The scattering length of the potential (1 + r²)/(1 + r)⁸ in the s wave, bounded by its Born series

In the continuum in three dimensions, H = −∇² + g v(r) (ħ = 1, mass ½), with v(r) = (1 + r²)/(1 + r)⁸. At zero energy and ℓ = 0 the radial function R approaches 1 − a/r. How tightly do N Born terms confine a at g = 80 and g = −41, and what changes with v multiplied by 1/(1 + r)²?

Bounds are rounded outwards (lower ones down, upper ones up), as is the limit on the eigenvalues x, but coefficients in formulas go to the nearest. Percentages, except shares of μ, come from the printed numbers.

Expand r R = Σ(−g)ⁿfₙ from the free solution f₀ = y − 1, where y = 1 + r. Later orders are bounded and solve −fₙ₊₁″ = v fₙ with fₙ₊₁(0) = 0. Then a = m₀g − m₁g² + m₂g³ − …, with mₙ = fₙ₊₁(∞).

v f₀ = 1/y⁵ − 3/y⁶ + 4/y⁷ − 2/y⁸
f₁ = 2/105 − 1/(12y³) + 3/(20y⁴) − 2/(15y⁵) + 1/(21y⁶)
m₀ = 2/105 ≈ 0.01904762
v f₁ = 2/(105y⁶) − 4/(105y⁷) + 4/(105y⁸) − 1/(12y⁹) + 19/(60y¹⁰) − 3/(5y¹¹) + 43/(70y¹²) − 38/(105y¹³) + 2/(21y¹⁴)
f₂ = 2707/9459450 − 1/(1050y⁴) + 2/(1575y⁵) − 2/(2205y⁶) + 1/(672y⁷) − 19/(4320y⁸) + 1/(150y⁹) − 43/(7700y¹⁰) + 19/(6930y¹¹) − 1/(1638y¹²)
m₁ = 2707/9459450 ≈ 0.0002861689
m₂ = 10547/1974259980, m₃ ≈ 1.031600×10⁻⁷, m₄ ≈ 2.005791×10⁻⁹, m₅ ≈ 3.905922×10⁻¹¹, m₆ ≈ 7.608761×10⁻¹³

These are moments of a positive measure μ on the eigenvalues x of the Birman–Schwinger kernel K = √v (−∇²)⁻¹ √v, and a = ∫ g dμ/(1 + gx). Here Tr K = 13/420 ≈ 0.030952 and Tr K² = 7697/18918900 ≈ 0.00040684, which exceeds each x², so 0 < x < 1/49. For g > −49, Jensen's inequality for dμ shows that (2g/105)/(1 + 2707g/180180) is below a for repulsion and above it for attraction. For x dμ it gives a ≤ 2g/105 − (2707g²/9459450)/(1 + 0.0186682g). For (1 − 49x)dμ, whose mean is (m₁ − 49m₂)/(m₀ − 49m₁) ≈ 0.00485506, it gives a ≥ 0.00659406g/(1 + 0.00485506g) + 0.0124536g/(1 + g/49). With m₀m₂ − m₁² ≈ 1.9865×10⁻⁸, m₀m₃ − m₁m₂ ≈ 4.3616×10⁻¹⁰ and m₁m₃ − m₂² ≈ 9.8149×10⁻¹³, the two-point Gauss rule sharpens the first formula to (2g/105 + 0.000132057g²)/(1 + 0.0219569g + 0.0000494087g²). Decimals are shown rounded, while these formulas, the Born sums and the bounds use unrounded ones. The tables use such rules for N moments, fixing nodes at the ends of the range as needed (Radau, Lobatto), and gaps are relative to a as found by direct integration.

At g = 80 the series diverges, its radius being below m₀/m₁ ≈ 66.56:
N | Born sum | lower | upper | gap
1 | 1.524 | 0.578 | 1.524 | 122%
2 | −0.3077 | 0.692 | 0.829 | 18%
3 | 2.428 | 0.758 | 0.790 | 4.1%
4 | −1.798 | 0.7709 | 0.7783 | 0.96%
5 | 4.775 | 0.77160 | 0.77245 | 0.11%
6 | −5.464 | 0.7723147 | 0.772393 | 0.010%
7 | 10.49 | 0.7723174 | 0.77232157 | 0.00054%
Direct integration (uncertified) gives 0.77232122, so the upper bound has 81% of the slack at N = 4.

At g = −41 the sector has no bound state, since 41 < 49:
N | Born sum | lower | upper | gap
1 | −0.7810 | −4.79 | −0.78 | 130%
2 | −1.262 | −3.73 | −2.03 | 55%
3 | −1.630 | −3.47 | −2.83 | 21%
4 | −1.922 | −3.33 | −3.057 | 8.9%
5 | −2.154 | −3.138 | −3.0748 | 2.1%
6 | −2.340 | −3.0811 | −3.075946 | 0.17%
7 | −2.488 | −3.07617 | −3.0759832 | 0.0061%
Direct integration (uncertified) gives −3.0759845, so the four-term sum misses by 38% and the Gauss rule by 0.62%.

With v multiplied by 1/(1 + r)²:
v f₀ = 1/y⁷ − 3/y⁸ + 4/y⁹ − 2/y¹⁰
f₁ = 1/180 − 1/(30y⁵) + 1/(14y⁶) − 1/(14y⁷) + 1/(36y⁸)
m₀ = 1/180 ≈ 0.005555556
v f₁ = 1/(180y⁸) − 1/(90y⁹) + 1/(90y¹⁰) − 1/(30y¹³) + 29/(210y¹⁴) − 59/(210y¹⁵) + 79/(252y¹⁶) − 25/(126y¹⁷) + 1/(18y¹⁸)
f₂ = 2621/55135080 − 1/(7560y⁶) + 1/(5040y⁷) − 1/(6480y⁸) + 1/(3960y¹¹) − 29/(32760y¹²) + 59/(38220y¹³) − 79/(52920y¹⁴) + 5/(6048y¹⁵) − 1/(4896y¹⁶)
m₁ = 2621/55135080 ≈ 0.00004753779
m₂ ≈ 4.781664×10⁻⁷, m₃ ≈ 4.925720×10⁻⁹
Now Tr K = 1/63 ≈ 0.015873 and Tr K² = 163/1432080 ≈ 0.00011382, so 0 < x < 1/93. For g > −93, 0.00151578g/(1 + 0.00270446g) + 0.00403977g/(1 + g/93) ≤ a ≤ g/180 − (2621g²/55135080)/(1 + 0.0100587g). At g = 80 that is 0.2734 ≤ a ≤ 0.2759, around the integrated 0.274611, a gap of 0.91% instead of 4.1%. The Gauss rule (g/180 + 0.0000173707g²)/(1 + 0.0116835g + 0.0000139037g²) gives a ≥ 0.274559. Numerically, the largest x is 1/96.52 instead of 1/51.33, and its share of μ 80% instead of 73%.